Choosing operators to bound an observable: 7 electrons in 6 orbitals of TiCH₂⁻

TiCH₂⁻. Bond lengths in Å: Ti–C 1.91; C–H3 1.09. We keep 7 electrons in 6 localized ROHF/def2-SVP orbitals of the doublet, and freeze the other 24. Filled in the mean field: 1 = σ(C–H3), 2 = σ(Ti–C), 3 = s(Ti). Half filled: 4 = p(C). Empty: 5 = σ*(Ti–C), 6 = σ*(C–H3).

Let a_p and b_p remove an up and a down electron from orbital p, and E_pq = a_p†a_q + b_p†b_q. Then H = Σ h_pq E_pq + ½ Σ (pq|rs) (E_pq E_rs − δ_qr E_ps) is defined by these rounded integrals, with h_pq = h_qp and (pq|rs) = (qp|rs) = (rs|pq). Any others are set to zero. That can drop small repulsion integrals, apart from their mean field, which we add to h. With that and the rounding, this H is only a model of the active space. Energies are in millihartree.
h11 = −2670, h22 = −2567, h33 = −1104, h44 = −2249, h55 = −1459, h66 = −1855, h12 = −158, h13 = −82, h15 = 9, h16 = −280, h23 = −234, h25 = 164, h26 = −25, h35 = 118, h36 = 21, h56 = 18
(11|11) = 682, (11|22) = 402, (11|33) = 156, (11|44) = 429, (11|55) = 238, (11|66) = 627, (22|22) = 614, (22|33) = 196, (22|44) = 471, (22|55) = 387, (22|66) = 432, (33|33) = 197, (33|44) = 177, (33|55) = 248, (33|66) = 158, (44|44) = 481, (44|55) = 292, (44|66) = 437, (55|55) = 617, (55|66) = 252, (66|66) = 631
(12|12) = 18, (13|13) = 2, (14|14) = 31, (15|15) = 4, (16|16) = 149, (23|23) = 7, (24|24) = 58, (25|25) = 51, (26|26) = 28, (34|34) = 6, (35|35) = 10, (45|45) = 5, (46|46) = 21, (56|56) = 5
(11|12) = 17, (11|13) = 18, (11|15) = 8, (11|16) = −2, (11|23) = 33, (11|25) = −56, (11|26) = 35, (11|35) = −18, (11|36) = −6, (11|56) = −7, (22|12) = 18, (22|13) = 7, (22|15) = −8, (22|16) = 99, (22|23) = 53, (22|25) = −51, (22|26) = −16, (22|35) = −33, (22|36) = −5, (22|56) = 4, (33|12) = 3, (33|13) = −2, (33|15) = −5, (33|16) = 11, (33|23) = 2, (33|25) = 17, (33|26) = −4, (33|35) = −3, (33|36) = 3, (44|12) = 15, (44|13) = 8, (44|16) = 90, (44|23) = 42, (44|25) = −53, (44|26) = −2, (44|35) = −24, (44|36) = −4, (44|56) = 3, (55|12) = 3, (55|13) = −2, (55|15) = −16, (55|16) = 41, (55|23) = 16, (55|25) = 84, (55|26) = −12, (55|35) = −33, (55|36) = 3, (66|12) = 10, (66|13) = 16, (66|15) = 8, (66|16) = 5, (66|23) = 36, (66|25) = −62, (66|26) = 23, (66|35) = −20, (66|36) = −7, (66|56) = −3
(12|13) = 3, (12|15) = −6, (12|16) = 13, (12|23) = 2, (12|25) = −5, (12|26) = 16, (12|36) = 2, (12|56) = −6, (13|16) = −2, (13|25) = −3, (13|26) = 4, (14|24) = 21, (14|34) = 6, (14|45) = −5, (14|46) = 21, (15|16) = −4, (15|25) = −4, (15|26) = −5, (15|56) = 3, (16|23) = 10, (16|25) = −22, (16|26) = −11, (16|35) = −5, (16|36) = 3, (16|56) = 7, (23|25) = −9, (23|35) = −4, (24|34) = 14, (24|45) = −15, (24|46) = 14, (25|35) = −3, (25|36) = 2, (25|56) = −2, (26|36) = 3, (26|56) = −10, (34|45) = −3, (34|46) = 3, (45|46) = −4

E₀ is the lowest energy of this finite-basis H for 7 electrons with total spin 1/2. ⟨H⟩ is linear in the moments γ_pq = ⟨E_pq⟩ and Γ(pq|rs) = ⟨E_pq E_rs⟩ − δ_qr γ_ps, the spin-free one- and two-electron reduced density matrices (RDMs). As H is real, we can take the state to be real, with γ_pq = γ_qp and Γ(pq|rs) = Γ(rs|pq) = Γ(qp|sr). Minimizing ⟨H⟩ over all values of the moments that meet a chosen set of necessary conditions is a semidefinite program, and gives a lower bound (the variational 2-RDM method, or bootstrap).

Our operators are the excitations E_pq, the triplet excitations M_pq = √6 b_p†a_q, the singlet pairs S_pq = b_q a_p + b_p a_q, the triplet pairs T_pq = √6 a_q a_p, the hole pairs S† and T†, and c_p = √2 a_p and c†. The square roots only clear fractions. Averaging a state over all directions of its spin leaves γ and Γ unchanged, so we always do so, for trial states too. Then γ and Γ determine the averages of our operators' products. Normal ordering gives
⟨E_pq†E_rs⟩ = δ_pr γ_qs + Γ(qp|rs)
⟨M_pq†M_rs⟩ = 3δ_pr γ_qs − Γ(qp|rs) − 2Γ(qs|rp)
⟨S_pq†S_rs⟩ = Γ(pr|qs) + Γ(ps|qr)
For holes, add 2δ_pq w_rs + 2δ_rs w_pq − δ_ps w_rq − δ_rq w_ps to each Γ(pq|rs), where w = δ − γ.

The N-representability conditions that we impose are:
- Sum rules, two for the number of electrons and one for the total spin: Σ γ_pp = 7, Σ_r Γ(pq|rr) = 6γ_pq and Σ Γ(pq|qp) = −12.
- Box bounds: 0 ≤ γ_pp ≤ 2, 0 ≤ Γ(pp|qq) ≤ 4, and any other γ is within ±1 and Γ within ±2.
- ⟨A†A⟩ ≥ 0 for each single operator A above.
- The square O†O has ⟨O†O⟩ ≥ 0 for every real combination O of the operators in a chosen basis, so that their moment matrix ⟨A†B⟩ is positive semidefinite. It has a block for each type of operator, and the constant 1 counts as type E. Complete blocks give the P (S, T), Q (S†, T†) and G (E, M) conditions.

This H is small enough to diagonalize, so we do that first. To make a trial state, we take the main kets of the exact lowest state, and optimize and round their amplitudes. This trial state, which we don't normalize, gives an upper bound. In its kets, pq creates the singlet pair a_p†b_q† + a_q†b_p†, pp creates a_p†b_p†, and a lone p creates a_p†.
ψ = 200|11 22 33 4⟩ − 17|22 33 66 4⟩ − 7|11 33 55 4⟩ − 6|11 33 45 2⟩ + 6|22 33 46 1⟩ − 3|11 33 66 4⟩ − 3|12 33 66 4⟩ + 3|16 22 33 4⟩ + 3|16 25 33 4⟩ − 2|11 22 55 4⟩ − 2|11 24 33 6⟩ − |11 23 55 4⟩ + |15 26 33 4⟩
Its energy is U ≈ −8435.475, and its correlation energy, counted from its first ket, is 18.5. The orbitals hold 1.98, 1.99, 2.00, 1.00, 0.01 and 0.02 electrons. By the gap we mean U minus the lower bound, and by a gain or loss a rise or fall of the lower bound. We also solve with complete blocks beforehand, and use that bound and E₀ to judge our progress and decide when to stop.

We want to bound X = γ11 in the lowest state with this number and spin. It is the number of electrons in orbital 1, and is 1.983 in ψ. That lowest state has ⟨H⟩ ≤ U, so we add that to the conditions, and find the least and the greatest X that they allow. We start from the 100 operators that come nearest to annihilating ψ, add 7 by a greedy search for the energy's bound, and drop 31 that add little to it. That gives this basis:
Block E: E12, E15, E16, E21, E23, E25, E26, E31, E33, E35, E36, E44, E52, E55, E56, E61, E65, E66
Block M: all but M14, M24, M33, M34, M41, M42, M43, M45, M46, M51, M52, M53, M54, M61, M63 and M64
Block S: S15, S16, S25, S26, S44, S55, S56, S66
Block S†: all but S45†, S46† and S56†
Block T: T16, T25, T26, T35
Block T†: T12†, T15†, T16†, T23†, T25†, T26†, T35†, T36†

We first find the interval that complete blocks allow, so that we can stop if ours gets nearly as narrow. At each step we look for single operators or groups of up to three that would rule out the solution at either end, and shortlist them by cheap estimates that use ψ. We try each candidate by solving for both ends again, and keep the one that narrows the interval most per operator. Those that we show or work through are picked afterwards: the winner, the best for each end and for the energy, and a sample that favours the better ones. We give each with the lowest eigenvalue that its block would have at each end's solution, and with what it would gain for the energy's own lower bound. The ends are rounded outwards, and their rises and falls follow from the rounded ends. Choices are made before rounding, and ties or very near ties are broken arbitrarily. Gains, losses and computed bounds follow from the rounded gaps, so a very small gain or loss shows as zero. Moments, matrix entries, weights and other diagnostics are each rounded from unrounded values, so they can disagree in the last digits, or show as zero when small. Numbers are computed in floating point unless they are called proved. Proved bounds are also rounded outwards, and the proof rounds U up. By the minimizer we mean the optimal moments, taken near their analytic centre if they aren't unique.

Step 1. Now 1.828 ≤ X ≤ 1.999, and the gap is 24.47. We try 26 candidates, and show 10.
The solution with the least X has Γ(33|66) = 0.171 (0.04 in ψ), Γ(11|11) = 1.750 (1.98 in ψ), γ11 = 1.828 (1.98 in ψ), γ33 = 1.927, γ66 = 0.099, Γ(11|33) = 3.584, Γ(11|66) = 0.001, Γ(33|33) = 1.856 and Γ(66|66) = 0.006. For O = E66 + 0.7 E11 − 0.7 E33,
⟨O†O⟩ = [γ66 + Γ(66|66)] + 0.49[γ11 + Γ(11|11)] + 0.49[γ33 + Γ(33|33)] + 1.4Γ(11|66) − 1.4Γ(33|66) − 0.98Γ(11|33) = 0.105 + 1.753 + 1.854 + 0.001 − 0.239 − 3.512 = −0.038, against 0.0048 in ψ.
add | eigenvalue at the least X | at the greatest | rise of the least X | fall of the greatest | gain for the energy
E11 | −0.12 | −0.0022 | 0.046 | 0.000 | 4.97
E13 | −0.053 | −0.00040 | 0.002 | 0.000 | 0.11
M52 | −0.13 | −0.042 | 0.006 | 0.000 | 1.57
M61 | −0.18 | −0.0090 | 0.021 | 0.000 | 4.59
S23 | −0.065 | −0.0090 | 0.002 | 0.000 | 0.16
S46† | −0.15 | −0.0044 | 0.028 | 0.000 | 3.91
S56† | −0.10 | −0.019 | 0.002 | 0.000 | 0.31
T14†, T46† | −0.056 | −0.00045 | 0.003 | 0.000 | 0.49
T24†, T45† | −0.044 | −0.0082 | 0.002 | 0.000 | 0.30
T56† | −0.016 | −0.00021 | 0.001 | 0.000 | 0.24
We keep E11, which counts the electrons in σ(C–H3).

Step 2. Now 1.8742 ≤ X ≤ 1.9989, and the gap is 19.50. We try 25 candidates, and show 9.
The solution with the least X has Γ(15|26) = 0.44 (−0.01 in ψ; coefficient −10 in ⟨H⟩, counting every term with this moment) and Γ(16|16) = −0.35 (−0.17 in ψ; coefficient 149 in ⟨H⟩). For A = M25, B = M16 and C = M61,
⟨A†A⟩ = 3γ55 − 2Γ(22|55) − Γ(25|52) = 0.10
⟨A†B⟩ = −2Γ(12|56) − Γ(16|52) = −0.05, ⟨B†B⟩ = 3γ66 − 2Γ(11|66) − Γ(16|61) = 0.15
⟨A†C⟩ = −2Γ(15|26) − Γ(16|25) = −0.93, ⟨B†C⟩ = −3Γ(16|16) = 1.04, ⟨C†C⟩ = 3γ11 − 2Γ(11|66) − Γ(16|61) = 5.59
So O = A − 0.9B + 0.3C has ⟨O†O⟩ = −0.31, against 0.30 in ψ.
add | at the least | at the greatest | rise | fall | energy
1 | −0.0088 | −0.00050 | 0.0103 | 0.0000 | 1.62
E42, E45, E46 | −0.049 | −0.029 | 0.0027 | 0.0003 | 0.68
E62 | −0.10 | −0.0034 | 0.0094 | 0.0000 | 1.98
M52 | −0.21 | −0.039 | 0.0159 | 0.0005 | 3.41
M52, M61 | −0.45 | −0.040 | 0.0403 | 0.0010 | 7.83
M61 | −0.27 | −0.0081 | 0.0317 | 0.0003 | 6.26
S12 | −0.13 | −0.0016 | 0.0049 | 0.0000 | 1.00
S56† | −0.13 | −0.016 | 0.0071 | 0.0000 | 1.28
T24†, T45† | −0.024 | −0.010 | 0.0021 | 0.0000 | 0.27
We keep M61, which moves an electron from σ(C–H3) to σ*(C–H3) and flips its spin.

Step 3. Now 1.9059 ≤ X ≤ 1.9986, and the gap is 13.24. We try 23 candidates, and show 8.
The solution with the least X has γ44 = 1.09 (1.00 in ψ) and Γ(24|45) = 0.18 (0.03 in ψ; coefficient −30 in ⟨H⟩). For A = S24†, B = S45† and C = S46†,
⟨A†A⟩ = 2 − γ22 − γ44 + Γ(22|44) + Γ(24|42) = 0
⟨A†B⟩ = −γ25 + Γ(24|45) + Γ(25|44) = 0.19, ⟨B†B⟩ = 2 − γ44 − γ55 + Γ(44|55) + Γ(45|54) = 0.90
⟨A†C⟩ = −γ26 + Γ(24|46) + Γ(26|44) = −0.13, ⟨B†C⟩ = −γ56 + Γ(44|56) + Γ(45|64) = 0.05, ⟨C†C⟩ = 2 − γ44 − γ66 + Γ(44|66) + Γ(46|64) = 0.89
So O = A − 0.2B + 0.1C has ⟨O†O⟩ = −0.059, against 0.037 in ψ.
add | at the least | at the greatest | rise | fall | energy
1 | −0.0086 | −0.00067 | 0.0121 | 0.0001 | 2.39
E22 | −0.044 | −0.0024 | 0.0121 | 0.0001 | 2.39
E53 | −0.025 | −0.019 | 0.0041 | 0.0005 | 0.87
M52 | −0.082 | −0.040 | 0.0086 | 0.0007 | 1.57
S23 | −0.017 | −0.0079 | 0.0014 | 0.0000 | 0.28
S45† | −0.040 | −0.022 | 0.0056 | 0.0004 | 1.18
S45†, S46† | −0.064 | −0.024 | 0.0156 | 0.0007 | 2.96
T24†, T34†, T45† | −0.060 | −0.012 | 0.0033 | 0.0001 | 0.51
We keep the constant.

Step 4. Now 1.9180 ≤ X ≤ 1.9985, and the gap is 10.85. We try 24 candidates, and show 8.
The solution with the least X has γ44 = 1.07 (1.00 in ψ) and Γ(24|46) = −0.16 (−0.02 in ψ; coefficient 28 in ⟨H⟩). For A = S24† and B = S46†,
⟨A†A⟩ = 2 − γ22 − γ44 + Γ(22|44) + Γ(24|42) = 0
⟨A†B⟩ = −γ26 + Γ(24|46) + Γ(26|44) = −0.154, ⟨B†B⟩ = 2 − γ44 − γ66 + Γ(44|66) + Γ(46|64) = 0.91
So O = A + 0.2B has ⟨O†O⟩ = −0.025, against 0.035 in ψ.
add | at the least | at the greatest | rise | fall | energy
E63 | −0.014 | −0.0045 | 0.0014 | 0.0001 | 0.29
M52 | −0.074 | −0.039 | 0.0078 | 0.0007 | 1.20
S11, S12, S22 | −0.093 | −0.028 | 0.0108 | 0.0005 | 1.71
S12 | −0.016 | −0.00060 | 0.0009 | 0.0000 | 0.09
S22 | −0.051 | −0.027 | 0.0059 | 0.0004 | 1.11
S46† | −0.039 | −0.0050 | 0.0075 | 0.0001 | 1.19
T24†, T34†, T45† | −0.033 | −0.012 | 0.0014 | 0.0001 | 0.31
T24†, T45† | −0.010 | −0.010 | 0.0008 | 0.0000 | 0.27
We keep M52, which moves an electron from σ(Ti–C) to σ*(Ti–C) and flips its spin.

Step 5. Now 1.9258 ≤ X ≤ 1.9978, and the gap is 9.65. We try 25 candidates, and show 7.
The solution with the least X has γ44 = 1.06 (1.00 in ψ) and Γ(24|46) = −0.15 (−0.02 in ψ; coefficient 28 in ⟨H⟩). For A = S24† and B = S46†,
⟨A†A⟩ = 2 − γ22 − γ44 + Γ(22|44) + Γ(24|42) = 0
⟨A†B⟩ = −γ26 + Γ(24|46) + Γ(26|44) = −0.149, ⟨B†B⟩ = 2 − γ44 − γ66 + Γ(44|66) + Γ(46|64) = 0.92
So O = A + 0.2B has ⟨O†O⟩ = −0.023, against 0.035 in ψ.
add | at the least | at the greatest | rise | fall | energy
E42, E45 | −0.013 | −0.012 | 0.0002 | 0.0002 | 0.20
E53 | −0.018 | −0.018 | 0.0027 | 0.0006 | 0.86
S11, S12, S22 | −0.080 | −0.014 | 0.0068 | 0.0004 | 1.32
S13 | −0.0018 | −0.0030 | 0.0002 | 0.0000 | 0.00
S23 | −0.011 | −0.0043 | 0.0005 | 0.0000 | 0.13
S46† | −0.036 | −0.0053 | 0.0068 | 0.0002 | 1.28
T13† | −0.014 | −0.0017 | 0.0003 | 0.0000 | 0.06
We keep S46†, which puts a singlet pair into p(C) and σ*(C–H3).

Step 6. Now 1.9326 ≤ X ≤ 1.9976, and the gap is 8.37. We try 24 candidates, and show 10.
The solution with the least X has Γ(33|66) = 0.07 (0.04 in ψ). For A = M36, B = M26 and C = M51,
⟨A†A⟩ = 3γ66 − 2Γ(33|66) − Γ(36|63) = 0.0022
⟨A†B⟩ = −2Γ(23|66) − Γ(26|63) = −0.0021, ⟨B†B⟩ = 3γ66 − 2Γ(22|66) − Γ(26|62) = 0.040
⟨A†C⟩ = −Γ(15|36) − 2Γ(16|35) = −0.148, ⟨B†C⟩ = −Γ(15|26) − 2Γ(16|25) = −0.15, ⟨C†C⟩ = 3γ11 − 2Γ(11|55) − Γ(15|51) = 5.75
So O = A + 0.2B + 0.03C has ⟨O†O⟩ = −0.0025, against 0.0044 in ψ.
add | at the least | at the greatest | rise | fall | energy
E32 | −0.011 | −0.0030 | 0.0008 | 0.0001 | 0.19
E42, E43, E45 | −0.017 | −0.014 | 0.0003 | 0.0003 | 0.26
E42, E45 | −0.016 | −0.012 | 0.0003 | 0.0002 | 0.23
E42, E45, E46 | −0.091 | −0.025 | 0.0030 | 0.0003 | 0.65
E53 | −0.016 | −0.017 | 0.0028 | 0.0007 | 0.91
E62 | −0.0080 | −0.0015 | 0.0022 | 0.0001 | 0.31
M51 | −0.017 | −0.0076 | 0.0016 | 0.0001 | 0.26
S12 | −0.010 | −0.00024 | 0.0008 | 0.0000 | 0.08
S35 | −0.0034 | −0.00063 | 0.0004 | 0.0000 | 0.06
S56† | −0.0023 | −0.0027 | 0.0003 | 0.0000 | 0.06
We keep E53, which moves an electron from s(Ti) to σ*(Ti–C).

Step 7. Now 1.9354 ≤ X ≤ 1.9969, and the gap is 7.46. We try 22 candidates, and show 8.
The solution with the least X has Γ(45|64) = 0.07 (0.00 in ψ; coefficient −8 in ⟨H⟩). For A = S45, B = S46 and C = S24,
⟨A†A⟩ = Γ(44|55) + Γ(45|54) = 0.02
⟨A†B⟩ = Γ(44|56) + Γ(45|64) = 0.063, ⟨B†B⟩ = Γ(44|66) + Γ(46|64) = 0.01
⟨A†C⟩ = Γ(24|45) + Γ(25|44) = 0.13, ⟨B†C⟩ = Γ(24|46) + Γ(26|44) = −0.07, ⟨C†C⟩ = Γ(22|44) + Γ(24|42) = 1.02
So O = A − B − 0.2C has ⟨O†O⟩ = −0.14, against 0.028 in ψ.
add | at the least | at the greatest | rise | fall | energy
E32 | −0.011 | −0.0032 | 0.0009 | 0.0001 | 0.19
M33 | −0.012 | −0.0037 | 0.0006 | 0.0000 | 0.13
S11 | −0.047 | −0.0040 | 0.0024 | 0.0000 | 0.21
S24, S45, S46 | −0.066 | −0.022 | 0.0019 | 0.0000 | 0.29
S33 | −0.0018 | −0.00024 | 0.0001 | 0.0000 | 0.03
S45† | −0.013 | −0.0092 | 0.0029 | 0.0003 | 0.61
S56† | −0.0080 | −0.0018 | 0.0003 | 0.0000 | 0.08
T56† | −0.000091 | −0.00027 | 0.0000 | 0.0000 | 0.01
We keep S45†, which puts a singlet pair into p(C) and σ*(Ti–C).

Step 8. Now 1.9383 ≤ X ≤ 1.9966, and the gap is 6.85. We try 23 candidates, and show 11.
The solution with the least X has Γ(46|46) = −0.051 (0.00 in ψ; coefficient 21 in ⟨H⟩), Γ(16|16) = −0.25 (−0.17 in ψ; coefficient 149 in ⟨H⟩), Γ(11|11) = 1.91, Γ(14|14) = 0.01, Γ(44|44) = 0.08 and Γ(66|66) = 0.037. For O = S66 + 0.5 S44 + 0.1 S11,
⟨O†O⟩ = 2Γ(66|66) + 0.5Γ(44|44) + 0.02Γ(11|11) + 2Γ(46|46) + 0.4Γ(16|16) + 0.2Γ(14|14) = 0.074 + 0.040 + 0.038 − 0.102 − 0.100 + 0.002 = −0.048, against 0.0037 in ψ.
add | at the least | at the greatest | rise | fall | energy
E41, E45, E46 | −0.069 | −0.020 | 0.0024 | 0.0000 | 0.34
E41, E46 | −0.012 | −0.00087 | 0.0007 | 0.0000 | 0.09
E42, E45 | −0.0046 | −0.0075 | 0.0000 | 0.0001 | 0.05
E45, E46 | −0.058 | −0.019 | 0.0013 | 0.0000 | 0.21
E62 | −0.0064 | −0.0012 | 0.0019 | 0.0001 | 0.22
M53 | −0.028 | −0.010 | 0.0017 | 0.0002 | 0.42
S11 | −0.046 | −0.0042 | 0.0023 | 0.0000 | 0.21
S12 | −0.010 | −0.00079 | 0.0008 | 0.0000 | 0.10
S22 | −0.020 | −0.0095 | 0.0010 | 0.0002 | 0.29
S24, S45, S46 | −0.060 | −0.023 | 0.0015 | 0.0001 | 0.24
S56† | −0.012 | −0.0025 | 0.0006 | 0.0000 | 0.13
We keep S11, which takes a singlet pair from σ(C–H3).

Step 9. Now 1.9406 ≤ X ≤ 1.9966, and the gap is 6.64. We try 23 candidates, and show 6.
The solution with the least X has Γ(25|25) = −0.139 (−0.07 in ψ; coefficient 51 in ⟨H⟩), Γ(26|26) = −0.110 (−0.03 in ψ; coefficient 28 in ⟨H⟩), Γ(22|22) = 1.97, Γ(55|55) = 0.0084, Γ(56|56) = −0.0021 and Γ(66|66) = 0.037. For O = S55 + 0.3 S66 + 0.1 S22,
⟨O†O⟩ = 2Γ(55|55) + 0.18Γ(66|66) + 0.02Γ(22|22) + 1.2Γ(56|56) + 0.4Γ(25|25) + 0.12Γ(26|26) = 0.0168 + 0.0067 + 0.0394 − 0.0025 − 0.0556 − 0.0132 = −0.0084, against 0.018 in ψ.
add | at the least | at the greatest | rise | fall | energy
E42, E45 | −0.0023 | −0.0074 | 0.0000 | 0.0001 | 0.03
E42, E45, E46 | −0.061 | −0.029 | 0.0017 | 0.0003 | 0.39
E51 | −0.011 | −0.0021 | 0.0021 | 0.0001 | 0.29
E62 | −0.0064 | −0.0013 | 0.0018 | 0.0001 | 0.22
S22 | −0.024 | −0.010 | 0.0024 | 0.0003 | 0.44
T15 | −0.0024 | −0.00092 | 0.0003 | 0.0000 | 0.02
We keep S22, which takes a singlet pair from σ(Ti–C).

Step 10. Now 1.9430 ≤ X ≤ 1.9963, and the gap is 6.20. We try 24 candidates, and show 9.
The solution with the least X has Γ(25|36) = −0.12 (0.00 in ψ; coefficient 4 in ⟨H⟩) and Γ(15|36) = −0.11 (0.00 in ψ; coefficient 0 in ⟨H⟩). For A = E36, B = E51 and C = E52,
⟨A†A⟩ = γ66 + Γ(36|63) = 0.0087
⟨A†B⟩ = Γ(15|36) = −0.113, ⟨B†B⟩ = γ11 + Γ(15|51) = 1.93
⟨A†C⟩ = Γ(25|36) = −0.115, ⟨B†C⟩ = γ12 + Γ(15|52) = 0.01, ⟨C†C⟩ = γ22 + Γ(25|52) = 1.98
So O = A + 0.06B + 0.06C has ⟨O†O⟩ = −0.0045, against 0.014 in ψ.
add | at the least | at the greatest | rise | fall | energy
E51 | −0.010 | −0.0021 | 0.0018 | 0.0001 | 0.26
E62 | −0.0055 | −0.0015 | 0.0016 | 0.0002 | 0.24
M33 | −0.010 | −0.0019 | 0.0005 | 0.0000 | 0.11
M51 | −0.0093 | −0.0022 | 0.0009 | 0.0001 | 0.15
M53 | −0.019 | −0.0075 | 0.0013 | 0.0002 | 0.31
S23 | −0.0055 | −0.0042 | 0.0003 | 0.0001 | 0.09
S36 | −0.00066 | −0.00090 | 0.0000 | 0.0000 | 0.00
T13 | −0.0014 | −0.00018 | 0.0001 | 0.0000 | 0.00
T56† | −0.0014 | −0.00071 | 0.0001 | 0.0001 | 0.03
We keep E51, which moves an electron from σ(C–H3) to σ*(Ti–C).

Step 11. Now 1.9448 ≤ X ≤ 1.9962, and the gap is 5.94. We try 24 candidates, and show 6.
The solution with the greatest X has γ66 = 0.005 (0.018 in ψ) and Γ(24|46) = −0.06 (−0.02 in ψ; coefficient 28 in ⟨H⟩). For A = E46 and B = E42,
⟨A†A⟩ = γ66 + Γ(46|64) = 0
⟨A†B⟩ = γ26 + Γ(24|46) = −0.061, ⟨B†B⟩ = γ22 + Γ(24|42) = 1.00
So O = A + 0.06B has ⟨O†O⟩ = −0.0037, against 0.013 in ψ.
add | at the least | at the greatest | rise | fall | energy
E42, E46 | −0.0072 | −0.0037 | 0.0002 | 0.0001 | 0.05
E62 | −0.0061 | −0.0015 | 0.0018 | 0.0002 | 0.25
M51 | −0.0048 | −0.0013 | 0.0004 | 0.0000 | 0.08
M53 | −0.014 | −0.0057 | 0.0012 | 0.0002 | 0.28
S13 | −0.00047 | −0.00081 | 0.0000 | 0.0000 | 0.00
T13† | −0.0085 | −0.00082 | 0.0002 | 0.0000 | 0.01
We keep E62, which moves an electron from σ(Ti–C) to σ*(C–H3).

Step 12. Now 1.9466 ≤ X ≤ 1.9960, and the gap is 5.69. We try 23 candidates, and show 7.
The solution with the least X has Γ(25|36) = −0.12 (0.00 in ψ; coefficient 4 in ⟨H⟩) and Γ(25|25) = −0.13 (−0.07 in ψ; coefficient 51 in ⟨H⟩). For A = E25, B = E52, C = E63 and D = E61,
⟨A†A⟩ = γ55 + Γ(25|52) = 0.01743
⟨A†B⟩ = Γ(25|25) = −0.1309, ⟨B†B⟩ = γ22 + Γ(25|52) = 1.98
⟨A†C⟩ = Γ(25|36) = −0.1157, ⟨B†C⟩ = Γ(25|63) = 0.01, ⟨C†C⟩ = γ33 + Γ(36|63) = 1.96
⟨A†D⟩ = Γ(16|25) = 0.080, ⟨B†D⟩ = Γ(16|52) = −0.01, ⟨C†D⟩ = γ13 + Γ(16|63) = 0.00, ⟨D†D⟩ = γ11 + Γ(16|61) = 1.95
So O = A + 0.07B + 0.06C − 0.04D has ⟨O†O⟩ = −0.0012, against 0.011 in ψ.
add | at the least | at the greatest | rise | fall | energy
E41, E45, E46 | −0.034 | −0.014 | 0.0010 | 0.0000 | 0.21
E63 | −0.0085 | −0.0020 | 0.0014 | 0.0001 | 0.23
M53 | −0.014 | −0.0059 | 0.0011 | 0.0001 | 0.25
S12 | −0.0069 | −0.0014 | 0.0005 | 0.0000 | 0.14
S24, S45, S46 | −0.029 | −0.017 | 0.0004 | 0.0001 | 0.13
S33 | −0.0041 | −0.0024 | 0.0003 | 0.0000 | 0.08
T15 | −0.0011 | −0.000025 | 0.0001 | 0.0000 | 0.00
We keep E63, which moves an electron from s(Ti) to σ*(C–H3).

Step 13. Now 1.9480 ≤ X ≤ 1.9959, and the gap is 5.46. We try 22 candidates, and show 8.
The solution with the least X has Γ(25|25) = −0.13 (−0.07 in ψ; coefficient 51 in ⟨H⟩) and Γ(25|35) = 0.05 (0.01 in ψ; coefficient −6 in ⟨H⟩). For A = M25, B = M52, C = M44 and D = M53,
⟨A†A⟩ = 3γ55 − 2Γ(22|55) − Γ(25|52) = 0.0327
⟨A†B⟩ = −3Γ(25|25) = 0.381, ⟨B†B⟩ = 3γ22 − 2Γ(22|55) − Γ(25|52) = 5.93
⟨A†C⟩ = −2Γ(24|45) − Γ(25|44) = −0.153, ⟨B†C⟩ = −2Γ(24|45) − Γ(25|44) = −0.15, ⟨C†C⟩ = 3γ44 − 3Γ(44|44) = 2.92
⟨A†D⟩ = −3Γ(25|35) = −0.153, ⟨B†D⟩ = 3γ23 − 2Γ(23|55) − Γ(25|53) = 0.00, ⟨C†D⟩ = −2Γ(34|45) − Γ(35|44) = −0.03, ⟨D†D⟩ = 3γ33 − 2Γ(33|55) − Γ(35|53) = 5.95
So O = A − 0.06B + 0.05C + 0.03D has ⟨O†O⟩ = −0.0027, against 0.0093 in ψ.
add | at the least | at the greatest | rise | fall | energy
E32 | −0.0063 | −0.0031 | 0.0005 | 0.0002 | 0.12
E41, E46 | −0.013 | −0.0011 | 0.0004 | 0.0000 | 0.06
E42, E45 | −0.0025 | −0.0065 | 0.0000 | 0.0001 | 0.02
E42, E46 | −0.0047 | −0.0035 | 0.0001 | 0.0001 | 0.04
M53 | −0.0066 | −0.0044 | 0.0007 | 0.0001 | 0.16
M63 | −0.0010 | −0.00031 | 0.0000 | 0.0000 | 0.03
S56† | −0.0011 | −0.00043 | 0.0001 | 0.0000 | 0.03
T15 | −0.0010 | −0.000010 | 0.0000 | 0.0000 | 0.01
We keep M53, which moves an electron from s(Ti) to σ*(Ti–C) and flips its spin.

Step 14. Now 1.9487 ≤ X ≤ 1.9958, and the gap is 5.30. We try 24 candidates, and show 6.
The solution with the least X has Γ(25|25) = −0.13 (−0.07 in ψ; coefficient 51 in ⟨H⟩) and Γ(15|25) = 0.04 (0.00 in ψ; coefficient −8 in ⟨H⟩). For A = S55, B = S66, C = S22 and D = S12,
⟨A†A⟩ = 2Γ(55|55) = 0.0206
⟨A†B⟩ = 2Γ(56|56) = 0.0007, ⟨B†B⟩ = 2Γ(66|66) = 0.073
⟨A†C⟩ = 2Γ(25|25) = −0.254, ⟨B†C⟩ = 2Γ(26|26) = −0.168, ⟨C†C⟩ = 2Γ(22|22) = 3.95
⟨A†D⟩ = 2Γ(15|25) = 0.087, ⟨B†D⟩ = 2Γ(16|26) = 0.076, ⟨C†D⟩ = 2Γ(12|22) = 0.01, ⟨D†D⟩ = Γ(11|22) + Γ(12|21) = 1.94
So O = A + 0.2B + 0.07C − 0.05D has ⟨O†O⟩ = −0.0025, against 0.010 in ψ.
add | at the least | at the greatest | rise | fall | energy
S12 | −0.0068 | −0.0016 | 0.0006 | 0.0001 | 0.12
E32 | −0.0056 | −0.0035 | 0.0005 | 0.0002 | 0.10
M51 | −0.0050 | −0.0010 | 0.0004 | 0.0001 | 0.08
S35 | −0.0033 | −0.0013 | 0.0002 | 0.0000 | 0.04
S56† | −0.0011 | −0.00034 | 0.0001 | 0.0001 | 0.03
T56† | −0.00043 | −0.000041 | 0.0000 | 0.0000 | 0.01
We keep S12, which takes a singlet pair from σ(C–H3) and σ(Ti–C).

Step 15. Now 1.9493 ≤ X ≤ 1.9957, and the gap is 5.18. We try 23 candidates, and show 6.
The solution with the least X has γ22 = 1.981 (1.994 in ψ) and γ12 = 0.010 (0.003 in ψ; coefficient −316 in ⟨H⟩). For A = E32, B = E23 and C = E31,
⟨A†A⟩ = γ22 + Γ(23|32) = 0
⟨A†B⟩ = Γ(23|23) = 0.0034, ⟨B†B⟩ = γ33 + Γ(23|32) = 0.009
⟨A†C⟩ = γ12 + Γ(13|32) = 0.0035, ⟨B†C⟩ = Γ(13|23) = 0.000, ⟨C†C⟩ = γ11 + Γ(13|31) = 0.010
So O = A − 0.3B − 0.3C has ⟨O†O⟩ = −0.0024, against 0.00045 in ψ.
add | at the least | at the greatest | rise | fall | energy
E32 | −0.0054 | −0.0036 | 0.0005 | 0.0001 | 0.09
E41, E46 | −0.013 | −0.0012 | 0.0003 | 0.0000 | 0.06
S33 | −0.0045 | −0.0034 | 0.0003 | 0.0001 | 0.11
S35 | −0.0031 | −0.0015 | 0.0002 | 0.0000 | 0.04
S36 | −0.00024 | −0.00030 | 0.0000 | 0.0000 | 0.00
T56 | −0.00032 | 0.0006 | 0.0000 | 0.0000 | 0.00
We keep E32, which moves an electron from σ(Ti–C) to s(Ti).

Step 16. Now 1.9498 ≤ X ≤ 1.9956, and the gap is 5.09. We try 22 candidates, and show 6.
The solution with the least X has Γ(16|16) = −0.24 (−0.17 in ψ; coefficient 149 in ⟨H⟩) and Γ(15|15) = 0.04 (0.00 in ψ; coefficient 4 in ⟨H⟩). For A = S66, B = S55, C = S11 and D = S23,
⟨A†A⟩ = 2Γ(66|66) = 0.07121
⟨A†B⟩ = 2Γ(56|56) = 0.00328, ⟨B†B⟩ = 2Γ(55|55) = 0.02066
⟨A†C⟩ = 2Γ(16|16) = −0.4896, ⟨B†C⟩ = 2Γ(15|15) = 0.0700, ⟨C†C⟩ = 2Γ(11|11) = 3.866
⟨A†D⟩ = 2Γ(26|36) = −0.0362, ⟨B†D⟩ = 2Γ(25|35) = 0.047, ⟨C†D⟩ = 2Γ(12|13) = 0.008, ⟨D†D⟩ = Γ(22|33) + Γ(23|32) = 1.98
So O = A − 0.7B + 0.14C + 0.03D has ⟨O†O⟩ = −0.00059, against 0.016 in ψ.
add | at the least | at the greatest | rise | fall | energy
E42, E45, E46 | −0.033 | −0.023 | 0.0006 | 0.0004 | 0.27
M33 | −0.0012 | −0.00048 | 0.0000 | 0.0001 | 0.02
S23 | −0.0017 | −0.0017 | 0.0000 | 0.0001 | 0.02
S33 | −0.0042 | −0.0034 | 0.0003 | 0.0001 | 0.11
T36 | −0.000052 | 0.0015 | 0.0000 | 0.0000 | 0.00
T24†, T45†, T46† | −0.0086 | −0.0053 | 0.0006 | 0.0001 | 0.20
We keep S33, which takes a singlet pair from s(Ti).

Step 17. Now 1.9501 ≤ X ≤ 1.9955, and the gap is 4.98. We try 21 candidates, and show 7.
The solution with the least X has Γ(45|64) = 0.021 (−0.001 in ψ; coefficient −8 in ⟨H⟩) and Γ(46|64) = −0.037 (−0.008 in ψ; coefficient 21 in ⟨H⟩). For A = E45, B = E46 and C = E42,
⟨A†A⟩ = γ55 + Γ(45|54) = 0.006
⟨A†B⟩ = γ56 + Γ(45|64) = 0.022, ⟨B†B⟩ = γ66 + Γ(46|64) = 0
⟨A†C⟩ = γ25 + Γ(24|45) = 0.10, ⟨B†C⟩ = γ26 + Γ(24|46) = −0.06, ⟨C†C⟩ = γ22 + Γ(24|42) = 0.98
So O = A − B − 0.2C has ⟨O†O⟩ = −0.063, against 0.028 in ψ.
add | at the least | at the greatest | rise | fall | energy
E42, E45, E46 | −0.033 | −0.023 | 0.0006 | 0.0004 | 0.27
M51 | −0.0021 | −0.00055 | 0.0002 | 0.0000 | 0.03
M63 | −0.0019 | −0.0015 | 0.0002 | 0.0001 | 0.05
S13 | −0.00038 | −0.00013 | 0.0000 | 0.0000 | 0.01
S24, S45, S46 | −0.025 | −0.018 | 0.0004 | 0.0001 | 0.13
T24†, T45† | −0.0072 | −0.0042 | 0.0005 | 0.0001 | 0.15
T24†, T45†, T46† | −0.0087 | −0.0053 | 0.0006 | 0.0001 | 0.20
We keep E42, E45 and E46.

Step 18. Now 1.9507 ≤ X ≤ 1.9951, and the gap is 4.71. We try 20 candidates, and show 7.
The solution with the least X has Γ(46|64) = −0.033 (−0.008 in ψ; coefficient 21 in ⟨H⟩), Γ(14|46) = −0.108 (−0.05 in ψ; coefficient 42 in ⟨H⟩), γ11 = 1.95, γ16 = −0.004, γ66 = 0.037 and Γ(14|41) = −1.00. For O = E46 + 0.1 E41,
⟨O†O⟩ = [γ66 + Γ(46|64)] + 0.01[γ11 + Γ(14|41)] + 0.2[γ16 + Γ(14|46)] = 0.0040 + 0.0095 − 0.0224 = −0.0089, against 0.011 in ψ.
add | at the least | at the greatest | rise | fall | energy
E41 | −0.014 | −0.0017 | 0.0009 | 0.0001 | 0.20
E43 | −0.0011 | −0.00078 | 0.0000 | 0.0000 | 0.02
S13 | −0.00039 | −0.00013 | 0.0000 | 0.0000 | 0.00
S23 | −0.0015 | −0.0012 | 0.0001 | 0.0000 | 0.05
S56† | −0.0014 | −0.00038 | 0.0001 | 0.0000 | 0.03
T24†, T45† | −0.0065 | −0.0028 | 0.0004 | 0.0000 | 0.09
T24†, T45†, T46† | −0.0077 | −0.0034 | 0.0005 | 0.0000 | 0.11
We keep E41, which moves an electron from σ(C–H3) to p(C).

We have added 20 operators. We stop here, because little is left to gain in this way. A greedy search for the energy's bound, in which we allow larger groups, would have added the same ones.
basis | least X | greatest X | energy's gap
chosen for X | 1.951 | 1.995 | 4.51
complete | 1.953 | 1.995 | 4.19

For a proof, we bound H + fX from below with our basis, where 1/|f| is about the multiplier of the energy condition at each end. The certificates, rounded to rational numbers and verified in exact arithmetic, prove that in every state with this number and spin:
⟨H⟩ + 240X ≥ −7967.09, so ⟨H⟩ ≤ −8435.47 gives X ≥ 1.951.
⟨H⟩ − 920X ≥ −10270.86, so ⟨H⟩ ≤ −8435.47 gives X ≤ 1.995.
So we have proved 1.951 ≤ X ≤ 1.995 in the lowest state of this H with this number and spin. The exact state from our earlier diagonalization has X ≈ 1.983.